Error bounds on the C2–C6 spin correlation in 3,4-dimethylenethiophene

3,4-Dimethylenethiophene, C₆H₆S, is the planar ring S–CH–C(CH₂)–C(CH₂)–CH, numbered 1 to 5 in that order, with C6 on C3 and C7 on C4. The ring atoms lie on a circle in the yz plane, with z pointing from its centre to S1 and numbers increasing from +z towards +y, and outside bonds are radial (120° angles within substituents). Its bonds, and their symmetric copies, are S1–C2 = 1.67, C2–C3 = 1.45, C3–C4 = 1.51, C3–C6 = 1.36 and C–H = 1.09 Å. Ĥ is the Coulomb Hamiltonian of 8 π electrons (50 more are frozen) in 7 orbitals: π₁² π₂² π₃² π₄² of Hartree–Fock (RHF) in cc-pVDZ, and the 3 virtual π combinations closest to the STO-3G space. Its rounded integrals define a finite-basis problem, not the continuum one. Energies are in mEh, with totals counted from E(RHF) = −628.102 Eh. The Fock levels are π₁ −535 (33% on S1), π₂ −398 (34% on S1), π₃ −378 (19% each on C2 and C5), π₄ −224 (26% each on C2 and C5), π₅ 105 (26% on S1), π₆ 278 (17% each on C3 and C4) and π₇ 411 (32% each on C3 and C4). Percentages are uncertified weights of orbitals on atoms and, below, of vectors in excitations i → a of the RHF determinant (only the largest are listed).

ψ is the lowest of 254 ¹A₁ states (in C₂v), and A is the C2–C6 spin correlation, the scalar product of the π spins on the two atoms, averaged over its C₂v images. Operators are projected on these states. Atomic orbitals are the valence STO-3G functions, projected on the active orbitals and Löwdin-orthogonalized. Enclose ⟨A⟩ in ψ from the means E, a and standard deviations σ, Δ of Ĥ, A in trial states φ: configuration interaction truncated by excitation rank. A sharp floor under the second level may be used. Bounds are rounded outwards. Widths are taken from the printed bounds; other table entries, intermediate steps and diagnostics use unrounded values.

As an exception, ratios quoted in the text come from the printed numbers. Bounds on sin θ are rounded up, and the worst-case cos θ down.

On the ¹A₁ states, verified factorizations give A₋ = −0.75 ≤ A ≤ A₊ = 0.25. The determinant's Δ² = 0.153² is 17% π₄² → π₅², 14% π₃ π₄ → π₅ π₆ and 12% π₄² → π₆², and its σ² = 235² is 15% π₃ π₄ → π₅ π₆, 9.5% π₄² → π₅² and 7.4% π₂ π₃ → π₆ π₇. The second ¹A₁ level (36% π₄² → π₅²), rounded down, is β = 123. A verified Cholesky factorization of Ĥ − β plus a rank-one term proves that only ψ lies below it (this step needs the whole matrix, and is not timed below).

Write ψ = φ cos θ + χ sin θ, with χ ⊥ φ. Any admixture of levels above β adds to the spread of φ's energy, so (Temple, Eckart) tan θ ≤ σ/(β − E), which for CISD is 89.65/(123 + 80.8): at worst, sin θ = 0.4027 and cos θ = 0.9153. If B ⪰ 0 has mean b in φ, Cauchy–Schwarz gives ⟨B⟩ ≥ ⟨ψ|B|φ⟩²/b ≥ (b cos θ − Δ sin θ)²/b for a positive bracket (Weinhold). Here a = 0.038 and Δ = 0.1692. For B = A + 0.75 the bracket is 0.788×0.9153 − 0.1692×0.4027 = 0.653, so ⟨A⟩ ≥ −0.75 + 0.653²/0.788 ≈ −0.21. For B = 0.25 − A the bracket is 0.212×0.9153 − 0.1692×0.4027 = 0.126, so ⟨A⟩ ≤ 0.25 − 0.126²/0.212 ≈ 0.18.

The same steps for each trial state, with the milliseconds taken to find it, give:
φ | dimension | ms | E | σ | a | Δ | sin θ ≤ | lower | upper
RHF | 1 | <0.1 | 0.0 | 235 | −0.003 | 0.153 | 0.887 | −0.70 | A₊
CISD | 49 | 0.6 | −80.8 | 89.6 | 0.038 | 0.169 | 0.403 | −0.21 | 0.18
CISDT | 131 | 1 | −81.7 | 85.9 | 0.038 | 0.172 | 0.388 | −0.20 | 0.18
CISDTQ | 218 | 3 | −87.5 | 15.8 | 0.045 | 0.178 | 0.0748 | 0.013 | 0.072
CISDTQ5 | 248 | 3 | −87.6 | 13.9 | 0.045 | 0.179 | 0.0659 | 0.017 | 0.069

The RHF value, −0.0034, is first excluded by CISDTQ, and CISDTQ5 proves that correlation in this space raises ⟨A⟩ by 0.020 to 0.073. ⟨A⟩ is positive, as CISDTQ is the first to prove; RHF has it wrong. The width at CISDTQ5 is 108% of 0.0481, the distance from RHF's −0.0034 to the uncertified true 0.0447.

Diagonalization (uncertified) gives E₀ = −87.66 and ⟨A⟩ = 0.0447, and locates the slack. For some of the trial states, the table compares the bound on sin θ that an exact E₀ would allow with the true value, and then shows what the error χ is made of and how much it changes ⟨A⟩:
φ | E − E₀ | Eckart's √((E − E₀)/(β − E₀)) | true sin θ | χ | cosine of χ and (A − a)φ | linear term, sin 2θ ⟨χ, Aφ⟩ | ⟨A⟩ − a
CISD | 6.8 | 0.19 | 0.086 | 68% quadruples | 0.21 | 0.0061 | 0.0064
CISDT | 6.0 | 0.17 | 0.077 | 84% quadruples | 0.26 | 0.0069 | 0.0071
CISDTQ | 0.12 | 0.025 | 0.0081 | 62% 6-fold excitations | 0.045 | 0.00013 | 0.00013
CISDTQ5 | 0.089 | 0.021 | 0.0065 | 96% 6-fold excitations | 0.050 | 0.00012 | 0.00012

At CISDT, the bound on sin θ is 5.0 times the truth: it allows for an error only 211 above E₀, while the root-mean-square excitation is 1120. For CISDT, (A − a)φ is 90% doubles and χ mainly quadruples, and taking the two as parallel overstates the linear term 3.8-fold.

With CISDTQ5's sin θ ≤ 0.0659, the same quantity at some other places (* averaged over equivalent places) is bounded too:
place | range | RHF | a | Δ | lower | upper
S1–C2* | [−0.5, 0.25] | −0.144 | −0.150 | 0.194 | −0.177 | −0.123
C2–C3* | [−0.75, 0.25] | −0.066 | −0.110 | 0.258 | −0.147 | −0.075
C3–C4 | [−0.75, 0.25] | −0.027 | −0.056 | 0.317 | −0.101 | −0.014
C3–C6* | [−0.75, 0.25] | −0.279 | −0.383 | 0.298 | −0.423 | −0.341
S1–C3* | [−0.5, 0.25] | −0.002 | 0.005 | 0.148 | −0.017 | 0.026
S1–C6* | [−0.5, 0.25] | −0.019 | −0.023 | 0.163 | −0.046 | 0.000
C2–C4* | [−0.75, 0.25] | −0.001 | 0.028 | 0.177 | 0.001 | 0.052

This proves the order C3–C6 < {S1–C2, C2–C3, C3–C4, S1–C6, S1–C3, C2–C4, C2–C6}.